Building Bazley's bound for ¹A₁′, ³E₁′ and ¹E₁′ in two electrons on six charges 5/4 (centred pentagon, R = 1.5 bohr)

Two electrons move in the continuum around fixed point charges: X(2), X(3), X(4), X(5) and X(6) go round a regular pentagon, at a distance R from X(1) at its centre, where R = 1.5. In atomic units Ĥ = h₁ + h₂ + 1/r₁₂, with h = −∇²/2 − (5/4)/r_X(1) − (5/4)/r_X(2) − (5/4)/r_X(3) − (5/4)/r_X(4) − (5/4)/r_X(5) − (5/4)/r_X(6). Energies omit the Coulomb energy among the centres, 5·(25/16)/1.5 + 5·(25/16)/1.7633 + 5·(25/16)/2.8532 ≈ 12.377. The point group is D5h, with X(1) at (0, 0, 0) and X(2) at (1.50, 0, 0) and the others placed by symmetry. In each of the sectors ¹A₁′ (totally symmetric), ³E₁′ (transforming like x) and ¹E₁′, the levels are E₀ ≤ E₁ ≤ …, with each multiplet counted once. Which configurations carry the lower bound on E₀?

Bounds are rounded outwards (lower ones down, upper ones up). Gaps and percentages come from the printed numbers.

The states of h below −1.49 are counted by the eigenvalues above 1 of its Birman–Schwinger kernel. Expanding that in 1224 Sturmians, with a bound on the rest, shows that eigenvalue number 24 is at most 0.962, so there are only 23: 4×a₁′ + 3×e₁′ + 3×a₂″ + 3×e₂′ + e₁″ + e₂″. Gaussian orbitals |i⟩ approximate those, and e₁″ + a₁′ + e₁′ + e₂′ more, marked °, allow for correlation. Bounds on their residuals prove h ≥ Σ eᵢ|i⟩⟨i| − 1.49(1 − P), where P projects on all 30. These are the main ones used below, with their radius about the centre of charge, their mean inverse distance from each kind of centre (which shows where they sit) and their e:

orbital | √⟨r²⟩ | ⟨1/r_X(1)⟩ | ⟨1/r_X(2)⟩ | e
1a₁′ | 1.10 | 1.40 | 0.69 | −4.915
1e₁′ | 1.57 | 0.75 | 0.71 | −3.901
2a₁′ | 1.79 | 1.08 | 0.63 | −3.121
1a₂″ | 1.65 | 0.76 | 0.53 | −3.055
1e₂′ | 1.8 | 0.61 | 0.70 | −3.053
1e₁″ | 2.2 | 0.54 | 0.48 | −2.298
3a₁′ | 2.3 | 0.53 | 0.45 | −2.238
2e₁′ | 2.8 | 0.52 | 0.44 | −2.065
3e₂′ | 3.5 | 0.36 | 0.37 | −1.594
2e₁″° | 2.5 | 0.59 | 0.48 | −1.340
4e₁′° | 2.3 | 0.82 | 0.61 | −1.131

Without repulsion a configuration has its bare energy, the sum of its e. A state with an electron outside P is only known to lie above −4.915 − 1.49 = −6.405, a ceiling on every bound from these orbitals. Bazley's projection restores part of the repulsion: by Cauchy–Schwarz, 1/r₁₂ is at least the operator that is (Q r₁₂ Q)⁻¹ on a set Q of configurations and 0 elsewhere, so that replacement lowers every level. A bound is set either by an eigenvalue of the matrix inside Q or by something left outside. Q starts from the lowest configuration. Each later step adds the lowest one outside if that holds the bound down, and otherwise the one that gains most at that step. The first few give a certificate: with their bare energies D on a diagonal and a rounded matrix M ≥ Q r₁₂ Q, completing squares in D + M⁻¹ − x leaves as many negative ones as there are eigenvalues below x. That is done with the exact M⁻¹ and shown rounded, without terms under 0.0005, and rounding M and x can leave it a little below the table's row for the same configurations. The conclusions use each table's last row, and not these short certificates.

¹A₁′ has 5·6/2 (a₁′⊗a₁′) + 4·5/2 (e₁′⊗e₁′) + 3·4/2 (a₂″⊗a₂″) + 4·5/2 (e₂′⊗e₂′) + 2·3/2 (e₁″⊗e₁″) + 1·2/2 (e₂″⊗e₂″) = 45 configurations. From above, 128 correlated Gaussians give −8.9994, which leaves 0.8306 to recover from bare (1a₁′)².

added to Q | its bare energy | bound set by | E₀ ≥ | recovered
(1a₁′)² | −4.915 − 4.915 = −9.830 | Q's matrix | −9.127 | 84.6%
1a₁′ 2a₁′ | −4.915 − 3.121 = −8.036 | Q's matrix | −9.091 | 89.0%
(1e₁′)² | −3.901 − 3.901 = −7.802 | Q's matrix | −9.073 | 91.1%
1e₁′ 2e₁′ | −3.901 − 2.065 = −5.966 | Q's matrix | −9.068 | 91.7%
1e₁′ 4e₁′° | −3.901 − 1.131 = −5.032 | Q's matrix | −9.063 | 92.3%
(1a₂″)² | −3.055 − 3.055 = −6.110 | Q's matrix | −9.059 | 92.8%
(2a₁′)² | −3.121 − 3.121 = −6.242 | Q's matrix | −9.056 | 93.2%
all 45 |  | Q's matrix | −9.036 | 95.6%

For the first three, with x = −9.074:

rows of M | rows of M⁻¹, to four decimals | diagonal of D + M⁻¹ − x
1.422  −0.441  0.369 | 0.7802  0.1591  −0.1067 | 0.0242
−0.441  1.842  −0.479 | 0.1591  0.6117  0.1180 | 1.6497
0.369  −0.479  1.985 | −0.1067  0.1180  0.5521 | 1.8241

The quadratic form is about 1.824(v₃ − 0.058v₁ + 0.065v₂)² + 1.642(v₂ + 0.101v₁)² + 0.0012v₁². Outside Q nothing is below 1a₁′ 3a₁′ at −7.153, so E₀ ≥ −9.074, against the table's −9.073.

³E₁′ has 5·4 (a₁′⊗e₁′) + 4·4 (e₁′⊗e₂′) + 3·2 (a₂″⊗e₁″) + 4·3/2 (e₂′⊗e₂′) + 2·1 (e₁″⊗e₂″) = 50 configurations. From above, 128 correlated Gaussians give −8.2759, which leaves 0.5401 to recover from bare 1a₁′ 1e₁′.

added to Q | its bare energy | bound set by | E₀ ≥ | recovered
1a₁′ 1e₁′ | −4.915 − 3.901 = −8.816 | Q's matrix | −8.327 | 90.5%
1e₁′ 2a₁′ | −3.901 − 3.121 = −7.022 | Q's matrix | −8.310 | 93.7%
1e₁′ 1e₂′ | −3.901 − 3.053 = −6.954 | Q's matrix | −8.304 | 94.8%
1a₁′ 2e₁′ | −4.915 − 2.065 = −6.980 | Q's matrix | −8.298 | 95.9%
2a₁′ 2e₁′ | −3.121 − 2.065 = −5.186 | Q's matrix | −8.296 | 96.3%
1a₁′ 4e₁′° | −4.915 − 1.131 = −6.046 | Q's matrix | −8.294 | 96.6%
2a₁′ 4e₁′° | −3.121 − 1.131 = −4.252 | Q's matrix | −8.293 | 96.8%
all 50 |  | Q's matrix | −8.286 | 98.1%

For the first three, with x = −8.306:

rows of M | rows of M⁻¹, to four decimals | diagonal of D + M⁻¹ − x
2.05  −0.47  −0.31 | 0.5181  0.0934  0.0590 | 0.0081
−0.47  2.43  0.28 | 0.0934  0.4343  −0.0406 | 1.7183
−0.31  0.28  2.28 | 0.0590  −0.0406  0.4516 | 1.8036

The quadratic form is about 1.804(v₃ + 0.033v₁ − 0.023v₂)² + 1.717(v₂ + 0.055v₁)² + 0.0010v₁². Outside Q nothing is below 1a₁′ 2e₁′ at −6.980, so E₀ ≥ −8.306, against the table's −8.304.

¹E₁′ has 5·4 (a₁′⊗e₁′) + 4·4 (e₁′⊗e₂′) + 3·2 (a₂″⊗e₁″) + 4·5/2 (e₂′⊗e₂′) + 2·1 (e₁″⊗e₂″) + 1·2/2 (e₂″⊗e₂″) = 55 configurations. From above, 128 correlated Gaussians give −8.0485, which leaves 0.7675 to recover from bare 1a₁′ 1e₁′.

added to Q | its bare energy | bound set by | E₀ ≥ | recovered
1a₁′ 1e₁′ | −4.915 − 3.901 = −8.816 | Q's matrix | −8.159 | 85.6%
1e₁′ 1e₂′ | −3.901 − 3.053 = −6.954 | Q's matrix | −8.137 | 88.5%
1a₁′ 2e₁′ | −4.915 − 2.065 = −6.980 | Q's matrix | −8.118 | 90.9%
1a₁′ 4e₁′° | −4.915 − 1.131 = −6.046 | Q's matrix | −8.108 | 92.2%
1a₂″ 1e₁″ | −3.055 − 2.298 = −5.353 | Q's matrix | −8.105 | 92.6%
1a₂″ 2e₁″° | −3.055 − 1.340 = −4.395 | Q's matrix | −8.102 | 93.0%
1e₁′ 3e₂′ | −3.901 − 1.594 = −5.495 | Q's matrix | −8.100 | 93.3%
all 55 |  | Q's matrix | −8.086 | 95.1%

For the first three, with x = −8.119:

rows of M | rows of M⁻¹, to four decimals | diagonal of D + M⁻¹ − x
1.523  −0.391  −0.399 | 0.7132  0.1207  0.0977 | 0.0162
−0.391  2.203  0.132 | 0.1207  0.4757  −0.0053 | 1.6407
−0.399  0.132  2.749 | 0.0977  −0.0053  0.3782 | 1.5172

The quadratic form is about 1.641(v₂ + 0.074v₁ − 0.003v₃)² + 1.517(v₃ + 0.065v₁)² + 0.0010v₁². Outside Q nothing is below 1e₁′ 2a₁′ at −7.022, so E₀ ≥ −8.119, against the table's −8.118.

Taking out of the full Q every configuration with an orbital of one symmetry lowers the bounds by:

orbitals | ¹A₁′ | ³E₁′ | ¹E₁′
a₁′ | 0.794 (to bare (1a₁′)²) | 0.530 (to bare 1a₁′ 1e₁′) | 0.730 (to bare 1a₁′ 1e₁′)
e₁′ | 0.035 | 0.530 (to bare 1a₁′ 1e₁′) | 0.730 (to bare 1a₁′ 1e₁′)
e₂′ | 0.002 | 0.009 | 0.031
a₂″ | 0.006 | 0.001 | 0.006
e₁″ | 0.001 | 0.001 | 0.006
e₂″ | under 0.001 | under 0.001 | under 0.001

The full bounds took 26 s. In the vector that attains each (uncertified), the slack comes from the projected repulsion and from replacing h by e. Those two parts reach from the unrounded bound up to that vector's own true energy, and so need not add up to the gap to the Gaussians' upper bound. That gap is also given relative to the ionization energy (the ion's ground energy, from a separate trial function, less this level's upper bound: −4.914 + 8.999 = 4.085 for ¹A₁′, −4.914 + 8.275 = 3.361 for ³E₁′, −4.914 + 8.048 = 3.134 for ¹E₁′).

sector | leading weights | true − projected repulsion | ⟨h₁ + h₂⟩ − bare | gap
¹A₁′ | (1a₁′)² 0.975, 1a₁′ 2a₁′ 0.015, (1e₁′)² 0.0076 | 0.7895 − 0.7447 = 0.0448 | 0.0012 | 0.0366 (0.90%)
³E₁′ | 1a₁′ 1e₁′ 0.992, 1e₁′ 2a₁′ 0.0040, 1e₁′ 1e₂′ 0.0014 | 0.5253 − 0.5162 = 0.0091 | 0.0014 | 0.0101 (0.30%)
¹E₁′ | 1a₁′ 1e₁′ 0.982, 1e₁′ 1e₂′ 0.0079, 1a₁′ 2e₁′ 0.0072 | 0.7423 − 0.6952 = 0.0471 | 0.0019 | 0.0375 (1.2%)